Density-matrix bounds for NF₂⁺ as the N–F1 bond stretches, (8e, 7o)

The model geometry is C2v, with these bond lengths in Å: each N–F 1.23. Angle: F1–N–F2 108°. From there N–F1 is set to r = 1, 1.23, 1.5, 1.8, 2.1, 2.5 and 3.1 Å, the pieces moving rigidly. At each point H is the Coulomb Hamiltonian of 8 electrons in the 7 natural orbitals of a ¹A′ CASSCF/STO-3G solution, with 8 inner orbitals (8 a′) kept full. This finite model is defined by its integrals in double precision, and its lower bounds say nothing about the continuum.

Orbitals at 1.23 Å (Cs labels; main atomic weights):
1 (a′): σ(N–F); F 2p 51%, N 2p 49%
2 (a′): σ(N–F); F 2p 69%, N 2p 31%
3 (a″): π(N–F); F 2p 63%, N 2p 37%
4 (a″): nonbonding π; F 2p 100%
5 (a″): π*(N–F); N 2p 63%, F 2p 37%
6 (a′): σ*(N–F); F 2p 38%, N 2p 36%
7 (a′): σ*(N–F); N 2p 61%, F 2p 32%

E(r) is H's lowest singlet eigenvalue, in millihartree (mEh) from −249.341 hartree. The correlation energy will mean its depth below the restricted Hartree–Fock solution of H that is reached from Φ, the closed-shell determinant of these orbitals with most weight in that state. How do the lower bounds hold up along this path, and do MP2 or coupled cluster fall below them?

Energy bounds are rounded outwards (lower ones down, upper ones up), and MP2, CCSD and CCSD(T) energies towards E. The bounds' gaps, and the percentages that follow, come from the printed numbers.

⟨H⟩ is linear in the one- and two-electron density matrices (the moments), so its minimum under conditions that every state obeys is a lower bound, here certified in interval arithmetic. The minimizing moments are called the optimum. With annihilators a, occupations n = a†a and their total N, ⟨B†B⟩ ≥ 0 for any linear combination B of monomials aa (D), a†a† (Q) or a†a (G). For aaa (T1) or a†aa (T2), the three-electron terms cancel in ⟨B†B + BB†⟩ ≥ 0. The moments are spin-invariant, and obey the sum rules ⟨X(N − 8)⟩ = ⟨XS_z⟩ = 0 for X = 1 or a†a.

Full CI gives the trial state Ψ (¹A′), which is numerically exact, so the gaps below are the lower bounds' own slack.
r | natural occupations | weight of Φ | correlation energy | E ≤
1 Å | 1.99 1.98 1.96 1.95 0.07 0.04 0.01 | 0.94 | 112 | 114.169
1.23 Å | 1.96 1.96 1.96 1.94 0.10 0.04 0.04 | 0.91 | 144 | −151.951
1.5 Å | 1.96 1.94 1.90 1.89 0.15 0.11 0.04 | 0.86 | 179 | −171.02
1.8 Å | 1.96 1.94 1.86 1.75 0.25 0.20 0.04 | 0.77 | 207 | −117.50
2.1 Å | 1.96 1.95 1.91 1.51 0.49 0.13 0.04 | 0.68 | 244 | −76.7
2.5 Å | 2.00 1.96 1.90 1.17 0.83 0.10 0.04 | 0.54 | 306 | −60.5
3.1 Å | 2.00 1.96 1.90 1.01 0.99 0.10 0.04 | 0.47 | 349 | −59.6

Lower bounds, with each gap as a share of the correlation energy:
r | DQ | DQG | DQG+T1 | DQG+T1+T2
1 Å | −206 (286%) | 106.73 (6.6%) | 111.19 (2.7%) | 113.519 (0.58%)
1.23 Å | −580 (297%) | −162.41 (7.3%) | −156.75 (3.3%) | −153.241 (0.90%)
1.5 Å | −793 (347%) | −189.01 (10%) | −181.82 (6.0%) | −175.82 (2.7%)
1.8 Å | −941 (398%) | −153.1 (17%) | −144.5 (13%) | −135.49 (8.7%)
2.1 Å | −1040 (395%) | −134.5 (24%) | −122.0 (19%) | −114.8 (16%)
2.5 Å | −1129 (349%) | −133.7 (24%) | −116.4 (18%) | −113.1 (17%)
3.1 Å | −1222 (333%) | −140.8 (23%) | −123.6 (18%) | −121.2 (18%)
mean seconds | 0.05 | 0.09 | 0.2 | 1.4

Next is the DQG optimum, uncertified. An eigenvalue is the least value of a condition's mean square over B with coefficients of norm 1 (– if above −10⁻⁵). At 1.8 Å, 2.1 Å, 2.5 Å and 3.1 Å another singlet is so close that the optimum may resemble a mixture of states.
r | DQG gap | largest difference from Ψ's occupations | T1 eigenvalue | T2 eigenvalue | gap closed by T1
1 Å | 7.439 | 0.0086 | −0.0041 | −0.0064 | 60%
1.23 Å | 10.459 | 0.013 | −0.010 | −0.013 | 54%
1.5 Å | 17.99 | 0.034 | −0.014 | −0.020 | 40%
1.8 Å | 35.6 | 0.16 | −0.023 | −0.039 | 24%
2.1 Å | 57.8 | 0.50 | −0.029 | −0.051 | 22%
2.5 Å | 73.2 | 0.63 | −0.043 | −0.060 | 24%
3.1 Å | 81.2 | 0.63 | −0.031 | −0.040 | 21%

At 1.23 Å, Ψ has the leading weights |2222000⟩ 0.912, |2220200⟩ 0.015, |2121110⟩ 0.012 (digits are occupations of that point's natural orbitals, in order). The DQG optimum violates T1, for example on orbitals 1, 2 [σ(N–F)] and 6, 7 [σ*(N–F)]. Take B₁ = a₇↑a₁↓a₁↑ and B₂ = a₆↑a₂↑a₁↓ (braces are anticommutators).
rounded mean of | Ψ | DQG
{B₁†, B₁} = n₁↑n₁↓n₇↑ + (1−n₁↑)(1−n₁↓)(1−n₇↑) = 1 − n₁↑ − n₁↓ − n₇↑ + n₁↑n₁↓ + n₁↑n₇↑ + n₁↓n₇↑ | 0.012 | 0.020
{B₂†, B₂} = n₁↓n₂↑n₆↑ + (1−n₁↓)(1−n₂↑)(1−n₆↑) | 0.009 | −0.001
{B₁†, B₂} = −[n₁↓ + (1−n₁↓)]a†₁↑a†₇↑a₆↑a₂↑ = −a†₁↑a†₇↑a₆↑a₂↑ | −0.010 | −0.008
The last column's −0.001 for B₂ is already impossible, and the cross term makes it worse. For B = B₁ + 2B₂, ⟨B†B + BB†⟩ = 0.020 − 4×0.001 − 4×0.008 = −0.016, against 0.008 in Ψ. Alone, this 2×2 block gives E ≥ −162.01, closing 3.8% of the gap.

That optimum also violates T2, for example on orbitals 1, 2 [σ(N–F)] and 6, 7 [σ*(N–F)]. Take B₁ = a†₆↓a₇↑a₁↑ and B₂ = a†₆↓a₆↑a₂↑.
rounded mean of | Ψ | DQG
{B₁†, B₁} = n₁↑(1−n₆↓)n₇↑ + (1−n₁↑)n₆↓(1−n₇↑) = n₆↓ − n₁↑n₆↓ + n₁↑n₇↑ − n₆↓n₇↑ | 0.0120 | 0.0183
{B₂†, B₂} = n₂↑n₆↑(1−n₆↓) + (1−n₂↑)(1−n₆↑)n₆↓ | 0.0093 | −0.0003
{B₁†, B₂} = [(1−n₆↓) + n₆↓]a†₁↑a†₇↑a₆↑a₂↑ = a†₁↑a†₇↑a₆↑a₂↑ | 0.0099 | 0.0084
The last column's −0.0003 for B₂ is already impossible, and the cross term makes it worse. For B = B₁ − 2B₂, ⟨B†B + BB†⟩ = 0.0183 − 4×0.0003 − 4×0.0084 = −0.0165, against 0.0096 in Ψ. Alone, this 2×2 block gives E ≥ −162.10, closing 3.0% of the gap.

At 3.1 Å, where the DQG gap is largest in mEh, Ψ has the leading weights |2222000⟩ 0.467, |2220200⟩ 0.461, |2202020⟩ 0.015. The DQG optimum violates T1, for example on orbitals 3 [π(N–F2)] and 6 [π*(N–F2)]. For B = a₆↓a₆↑a₃↑, {B†, B} = n₃↑n₆↑n₆↓ + (1−n₃↑)(1−n₆↑)(1−n₆↓) = 1 − n₃↑ − n₆↑ − n₆↓ + n₃↑n₆↑ + n₃↑n₆↓ + n₆↑n₆↓ has the mean 0.001 in Ψ, but −0.023 in that optimum. Alone, this inequality gives E ≥ −138.3, closing 3.1% of the gap.

That optimum also violates T2, for example on orbitals 3 [π(N–F2)], 4 [in-plane π*(N–F)], 5 [mixed] and 6 [π*(N–F2)]. Take B₁ = a†₅↓a₆↑a₃↑ and B₂ = a†₄↓a₆↑a₃↑.
rounded mean of | Ψ | DQG
{B₁†, B₁} = n₃↑(1−n₅↓)n₆↑ + (1−n₃↑)n₅↓(1−n₆↑) = n₅↓ − n₃↑n₅↓ + n₃↑n₆↑ − n₅↓n₆↑ | 0.001 | 0.051
{B₂†, B₂} = n₃↑(1−n₄↓)n₆↑ + (1−n₃↑)n₄↓(1−n₆↑) | 0.001 | 0.050
{B₁†, B₂} = −[n₃↑n₆↑ − (1−n₃↑)(1−n₆↑)]a†₄↓a₅↓ = (1 − n₃↑ − n₆↑)a†₄↓a₅↓ | 0.000 | 0.074
In the last column the cross term's size exceeds the Cauchy–Schwarz limit √(0.051×0.050) = 0.050. For B = B₁ − B₂, ⟨B†B + BB†⟩ = 0.051 + 0.050 − 2×0.074 = −0.047, against 0.002 in Ψ. Alone, this 2×2 block gains next to nothing.

MP2, CCSD (iterated from the CISD amplitudes) and CCSD(T) are floating-point values for the same H, on the restricted Hartree–Fock solution that Φ relaxes to. A ? means that the printed bounds do not decide. Unmarked values lie above E.
r | HOMO–LUMO gap (hartree) | MP2 | CCSD | CCSD(T)
1 Å | 0.73 | 138.4 | 120.6 | 115.42
1.23 Å | 0.67 | −121.0 | −141.4 | −149.9
1.5 Å | 0.62 | −113.1 | −156.9 | −166.8
1.8 Å | 0.54 | −37.1 | −105.5 | −113.0
2.1 Å | 0.41 | 18.2 | −68.0 | −78.4 ?
2.5 Å | 0.27 | 56.4 | −53.9 | −75.1 ?
3.1 Å | 0.17 | 38.3 | −55.2 | −98.8 ?
None of the values shown falls below a lower bound.

One point's lower bound and another's upper bound enclose E(3.1 Å) − E(1.5 Å), which the trial energies put at 111.42.
conditions | at least | at most | width over that
DQG | −140.8 − (−171.02) = 30.22 | −59.6 − (−189.01) = 129.41 | 89%
DQG+T1 | −123.6 − (−171.02) = 47.42 | −59.6 − (−181.82) = 122.22 | 67%
DQG+T1+T2 | −121.2 − (−171.02) = 49.82 | −59.6 − (−175.82) = 116.22 | 60%
DQG proves that 1.5 Å is the lowest of these points in this orbital space, whereas DQ cannot rule out 1 Å, 1.23 Å, 1.8 Å, 2.1 Å, 2.5 Å or 3.1 Å. That order need not hold for the real molecule.